Moment hierarchy for the transverse-field Ising ferromagnet on a 2/9-depleted simple cubic lattice, J = (−0.3, −0.2, −1), h = 1.5

Spins 1/2 with Pauli matrices X, Y, Z sit on an infinite simple cubic lattice with 2/9 of its sites removed. Its 3D cell has seven sites (A, B1 to B6), and B2(0,−1,0) is B2 shifted by (0,−1,0) cells. Each cell's 15 bonds form three symmetry classes:
class 1, J₁ = −0.3: A–B1, A–B2(0,−1,0), A–B3, A–B4(1,0,0), A–B5, A–B6(0,0,1) (making six-arm stars)
class 2, J₂ = −0.2: B1–B4, B1–B6(0,1,1), B2–B3, B2–B5(1,1,0), B3–B4(1,0,−1), B5–B6 (making hexagons)
class 3, J₃ = −1: B1–B2, B3–B6, B4–B5 (making dimers)
H = Σ J ZᵢZⱼ − h Σ Xᵢ counts each bond once, with h = 1.5. Bound the ground-state energy per site, e.

Bounds and proved ranges are rounded outwards (lower ends down, upper ends up). Gaps and percentages come from the printed numbers.

Let z₁, z₂, z₃ be the means of ⟨ZZ⟩ over each class and x(A), x(B) those of ⟨X⟩ over each letter's sites. Then e = −(9/35)z₁ − (6/35)z₂ − (3/7)z₃ − (3/14)x(A) − (9/7)x(B). A site's X term anticommutes with its half of its bonds, of norm 0.9 at an A site and 0.85 at a B site. Their squares add, so e ≥ −(1/7)√(1.5² + 0.9²) − (6/7)√(1.5² + 0.85²) ≥ −1.7277.

Any state bounds e from above. These repeat a unit along the given cell vectors, perhaps with commuting or disjoint gates on top, so that interval arithmetic can evaluate them on the infinite lattice.
optimized unit | repeated by | e ≤
seven unentangled spins | (1,0,0) (0,1,0) (0,0,1) | −1.5134
seven spins with 15 commuting gates exp(−iθSᶻSᶻ), one a bond, in local axes | (1,0,0) (0,1,0) (0,0,1) | −1.5860
one 14-site cluster | (1,0,0) (1,0,−2) (0,1,0) | −1.5815
one 14-site cluster joined by three 4-site gates | (1,1,−1) (1,0,0) (0,1,1) | −1.5888

The matrix ⟨P†Q⟩ over any list of operators is positive semidefinite in every state. A ground state averaged over symmetries keeps its energy, so entries can be equated under translations and 6 point operations, and many vanish or coincide by spin symmetries and time reversal. Optimizing over the remaining entries, or moments, is a semidefinite program, whose dual certificate is verified in interval arithmetic. Lists are centred on A and B1, with 1 included, and reach is the sum of an operator's sites' distances from the centre, in bonds. For example, with A, B1, B3, B5 as sites 0 to 3, the matrix's real part includes
P \ Q | Z₀ | Z₁ | Z₂ | Z₃ | iY₀
Z₀ | 1 | z₁ | z₁ | z₁ | x(A)
Z₁ | z₁ | 1 | ⟨Z₁Z₂⟩ | ⟨Z₁Z₂⟩ | 0
Z₂ | z₁ | ⟨Z₁Z₂⟩ | 1 | ⟨Z₁Z₂⟩ | 0
Z₃ | z₁ | ⟨Z₁Z₂⟩ | ⟨Z₁Z₂⟩ | 1 | 0
iY₀ | x(A) | 0 | 0 | 0 | 1

rung | operators added (how many at each centre) | moments | e ≥ | relative gap to −1.5888 | uncertified z₁, z₂, z₃, x(A), x(B) | seconds
1 | X, Y, Z to reach 1 (21+15); H's own bond strings to reach 1 (6+4) | 49 | −1.6197 | 1.9% | 0.28, 0.27, 0.40, 0.90, 0.88 | <0.1
2 | X, Y, Z to reach 2 (57+48); H's own bond strings to reach 3 (24+18) | 390 | −1.5980 | 0.58% | 0.19, 0.15, 0.36, 0.92, 0.91 | <0.1
3 | other Pauli strings on bonds to reach 1 (48+32) | 774 | −1.5951 | 0.40% | 0.16, 0.13, 0.34, 0.94, 0.92 | 0.3
4 | X, Y, Z to reach 4 (273+249); H's own bond strings to reach 5 (54+52) | 4218 | −1.5921 | 0.21% | 0.13, 0.10, 0.33, 0.95, 0.93 | 29
Three-spin products live on connected triples.

Starting from rung 3's −1.5951, each group of operators is either dropped or extended by one shell, and the extensions' gains were used to choose rung 4:
operators | e ≥ if dropped | next reach (how many) | moments | e ≥ if extended
X, Y, Z | −1.6098 | 3 (129+120) | 1735 | −1.5925
H's own bond strings | −1.5951 | 5 (54+52) | 1447 | −1.5951
other Pauli strings on bonds | −1.5980 | 3 (192+144) | 2826 | −1.5944
three-spin products | absent | 2 (405+162) | 3081 | −1.5947
Dropping X, Y, Z costs most, 0.0147 or 233% of that rung's gap. Of the extensions that were run, that of X, Y, Z gains most, 0.0026 or 41% of that rung's gap.

Rung 4 raises the −1.7277 found by hand to −1.5921, with a separate certificate that isn't printed. So −1.5921 ≤ e ≤ −1.5888, which is 0.0754 to 0.0787 below the unentangled state's −1.5134. Quantum Monte Carlo on 1512 sites at temperature 1/10 gives an uncertified −1.5913 ± 0.0005. Minimizing and maximizing a mean under rung 3 and e ≤ −1.5888 bounds it too.
symmetry-averaged mean | rung 4, uncertified | best trial state | proved range
z₁ | 0.131 | 0.109 | 0.063 to 0.280
z₂ | 0.096 | 0.064 | 0.031 to 0.242
z₃ | 0.331 | 0.323 | not run
x(A) | 0.955 | 0.965 | not run
x(B) | 0.930 | 0.937 | 0.865 to 0.958
ZZ on A–B2 (2 steps) | 0.077 | not run | 0.008 to 0.250
ZZ on A–B1(1,0,0) (2 steps) | 0.025 | not run | −0.054 to 0.230
ZZ on A–B2(0,0,1) (3 steps) | 0.019 | not run | −0.115 to 0.282
ZZ on A–A(1,0,0) (3 steps) | 0.025 | not run | not run
ZZ on A–B1(0,0,1) (4 steps) | 0.017 | not run | not run

At other values of h, rung 3 and a state with commuting gates, its repeating unit and angles chosen afresh for each row, give these bounds, beside some of the rung's uncertified means:
h | e ≥ | e ≤ | relative gap | x(A) | x(B) | ZZ on A–B2
0 | −0.8572 | −0.8571 | 0.012% | 0.00 | 0.00 | 1.00
0.5 | −0.9328 | −0.9313 | 0.16% | 0.30 | 0.31 | 0.90
1 | −1.1798 | −1.1666 | 1.1% | 0.67 | 0.68 | 0.54
2 | −2.0688 | −2.0657 | 0.15% | 0.98 | 0.96 | 0.05
2.5 | −2.5546 | −2.5530 | 0.063% | 0.99 | 0.98 | 0.03
3.5 | −3.5388 | −3.5382 | 0.017% | 0.99 | 0.99 | 0.01